A particle in a polyiamond of 42 triangles

·· ·· ▼A ▲B ▼C ▲D ▼E ·· ·· ··
·· ·· ▲F ▼G ▲H ▼I ▲J ▼K ·· ··
▼L ▲M ▼N ▲O ▼P ▲Q ▼R ▲S ▼T ▲U
▲V ▼W ▲X ▼Y ▲Z ▼a ▲b ▼c ▲d ··
▼e ▲f ▼g ▲h ▼i ▲j ▼k ▲l ▼m ··
·· ·· ·· ·· ▲n ▼o ·· ▼p ·· ··

These equilateral triangles of side 1 are joined along their common edges. Bound the lowest eigenvalue λ₁ of the continuum −∇² with hard walls. How much must be known about the higher levels?

Bounds are rounded outwards (lower ones down, upper ones up), and the tabulated levels μ are rounded down and Ritz values up. Gaps come from the printed bounds.

The area is 21√3/2, so Faber–Krahn gives λ₁ ≥ 0.9990. Along the three lattice directions, chord lengths ℓ are at most (6, 5, 5) in P; (6, 5, 4) in Q, a, b and k; (5, 5, 4) in N, O, R, S, Y and c. Each chord costs at least π²/ℓ², |∇ψ|² is 2/3 of the three squared derivatives' sum, and no triangle, listed or not, has a smaller Σ1/ℓ² than the first, so λ₁ ≥ (2π²/3)(1/36 + 1/25 + 1/25) ≥ 0.7091.

Crouzeix–Raviart functions are linear on each triangle and match only at edge midpoints. Their lowest level μ obeys μu = 16u − 4s, where s sums u over the other edges of an edge's two triangles. By Collatz–Wielandt, the largest s/u for any positive u on the 51 inner edges bounds μ from below:

edge | u | s | s/u ≤
AB | 15 | 19 + 34 = 53 | 3.534
BC | 19 | 15 + 34 + 21 = 70 | 3.685
BG | 34 | 15 + 19 + 36 + 57 = 127 | 3.736
CD | 21 | 19 + 17 + 41 = 77 | 3.667
DE | 17 | 21 + 41 = 62 | 3.648
DI | 41 | 21 + 17 + 62 + 53 = 153 | 3.732
FG | 36 | 34 + 41 + 57 = 132 | 3.667
FN | 41 | 36 + 47 + 70 = 153 | 3.732
GH | 57 | 34 + 36 + 62 + 80 = 212 | 3.720
HI | 62 | 41 + 57 + 80 + 53 = 231 | 3.726
HP | 80 | 57 + 62 + 88 + 92 = 299 | 3.738
IJ | 53 | 41 + 62 + 31 + 61 = 195 | 3.680
JK | 31 | 53 + 61 = 114 | 3.678
JR | 61 | 53 + 31 + 82 + 61 = 227 | 3.722
LM | 24 | 47 + 40 = 87 | 3.625
MN | 47 | 41 + 24 + 40 + 70 = 175 | 3.724
MW | 40 | 24 + 47 + 27 + 50 = 148 | 3.700
NO | 70 | 41 + 47 + 88 + 84 = 260 | 3.715
OP | 88 | 80 + 70 + 84 + 92 = 326 | 3.705
OY | 84 | 70 + 88 + 71 + 84 = 313 | 3.727
PQ | 92 | 80 + 88 + 82 + 92 = 342 | 3.718
QR | 82 | 61 + 92 + 92 + 61 = 306 | 3.732
Qa | 92 | 92 + 82 + 88 + 81 = 343 | 3.729
RS | 61 | 61 + 82 + 33 + 51 = 227 | 3.722
ST | 33 | 61 + 51 + 9 = 121 | 3.667
Sc | 51 | 61 + 33 + 61 + 34 = 189 | 3.706
TU | 9 | 33 | 3.667
VW | 27 | 40 + 10 + 50 = 100 | 3.704
Ve | 10 | 27 + 10 = 37 | 3.700
WX | 50 | 40 + 27 + 71 + 47 = 185 | 3.700
XY | 71 | 84 + 50 + 47 + 84 = 265 | 3.733
Xg | 47 | 50 + 71 + 24 + 30 = 175 | 3.724
YZ | 84 | 84 + 71 + 88 + 71 = 314 | 3.739
Za | 88 | 92 + 84 + 71 + 81 = 328 | 3.728
Zi | 71 | 84 + 88 + 41 + 51 = 264 | 3.719
ab | 81 | 92 + 88 + 61 + 61 = 302 | 3.729
bc | 61 | 51 + 81 + 61 + 34 = 227 | 3.722
bk | 61 | 81 + 61 + 48 + 38 = 228 | 3.738
cd | 34 | 51 + 61 + 14 = 126 | 3.706
dm | 14 | 34 + 18 = 52 | 3.715
ef | 10 | 10 + 24 = 34 | 3.400
fg | 24 | 47 + 10 + 30 = 87 | 3.625
gh | 30 | 47 + 24 + 41 = 112 | 3.734
hi | 41 | 71 + 30 + 51 = 152 | 3.708
ij | 51 | 71 + 41 + 48 + 29 = 189 | 3.706
jk | 48 | 61 + 51 + 29 + 38 = 179 | 3.730
jo | 29 | 51 + 48 + 8 = 107 | 3.690
kl | 38 | 61 + 48 + 18 + 15 = 142 | 3.737
lm | 18 | 14 + 38 + 15 = 67 | 3.723
lp | 15 | 38 + 18 = 56 | 3.734
no | 8 | 29 | 3.625

So μ ≥ 16 − 4×157/42 = 22/21, from YZ. Liu's bound 1/λ₁ ≤ 1/μ + (0.1893h)² allows for what such functions miss on triangles of side h. With h = 1 it gives λ₁ ≥ 1.009. From above, take a continuous piecewise linear ψ with these values on the lattice with h = 1/2, where dots lie on the wall:

         ·   ·   ·   ·   ·   ·   ·
           ·   2   3   3   2   ·
             ·   5   7   6   ·   ·   ·
           ·   7  11  11   8   3   ·
 ·   ·   ·   8  13  16  14   9   ·   ·   ·
   ·   3   8  14  18  18  15   9   3   1   ·
     ·   7  13  18  20  19  14   8   ·   ·   ·
   ·   5  10  15  18  18  16  11   5   ·
 ·   3   6  10  13  15  14  11   7   3   ·
   ·   2   5   7   8   9   8   6   3   ·
     ·   ·   ·   ·   ·   3   ·   2   ·
                   ·   1   ·   ·   ·
                 ·   ·   ·       ·

With Σψ² = 6722 and Σψψ′ = 18449 over neighbouring pairs, λ₁ ≤ 32(20166 − 18449)/(20166 + 18449) ≤ 1.423. On finer meshes, the same two methods give:

h | edges | μ | lower | upper | gap/upper | time
1/2 | 228 | 1.2356 | 1.222 | 1.411 | 13% | 20 ms
1/4 | 960 | 1.281 | 1.277 | 1.350 | 5.4% | 30 ms
1/8 | 3936 | 1.300 | 1.299 | 1.328 | 2.2% | 0.1 s
1/16 | 15936 | 1.3077 | 1.307 | 1.319 | 0.91% | 1.8 s (also bounding λ₂ to λ₅)

The finest mesh also proves λ₂ ≥ ρ = 3.07. For a normalized trial state u of energy Λ < ρ and a field σ with div σ = −Λu, let η² = ∫|σ − ∇u|². Lehmann–Goerisch gives 1/λ₁ ≤ 1/Λ + ρη²/(Λ²(ρ − Λ)).

degree | triangles | η² | lower | upper Λ | gap/upper | time
2 | 168 | 0.022 | 1.291 | 1.329 | 2.9% | 20 ms
4 | 168 | 0.00553 | 1.3069 | 1.31661 | 0.74% | 50 ms
2 | 336, graded | 0.00282 | 1.3107 | 1.3157 | 0.38% | 40 ms
4 | 504, graded | 2.6×10⁻⁵ | 1.313153 | 1.313199 | 0.0035% | 0.1 s

Keep degree 4 without grading, whose lowest Ritz values are 1.3167, 3.095, 3.168 and 5.505. With n states, ρ must bound level n + 1 and exceed the n-th of these.

n | source of ρ | ρ | λ₁ ≥ | gap/1.3167
1 | two equal discs (Krahn–Szegő) | 1.99 | 1.300 | 1.3%
1 | h = 1/2 | 2.82 | 1.306 | 0.81%
1 | h = 1/4 | 2.99 | 1.3067 | 0.76%
1 | h = 1/16 | 3.07 | 1.3069 | 0.74%
2 | h = 1/16 | 3.15 | 1.3070 | 0.74%
4 | h = 1/16 | 5.76 | 1.3094 | 0.55%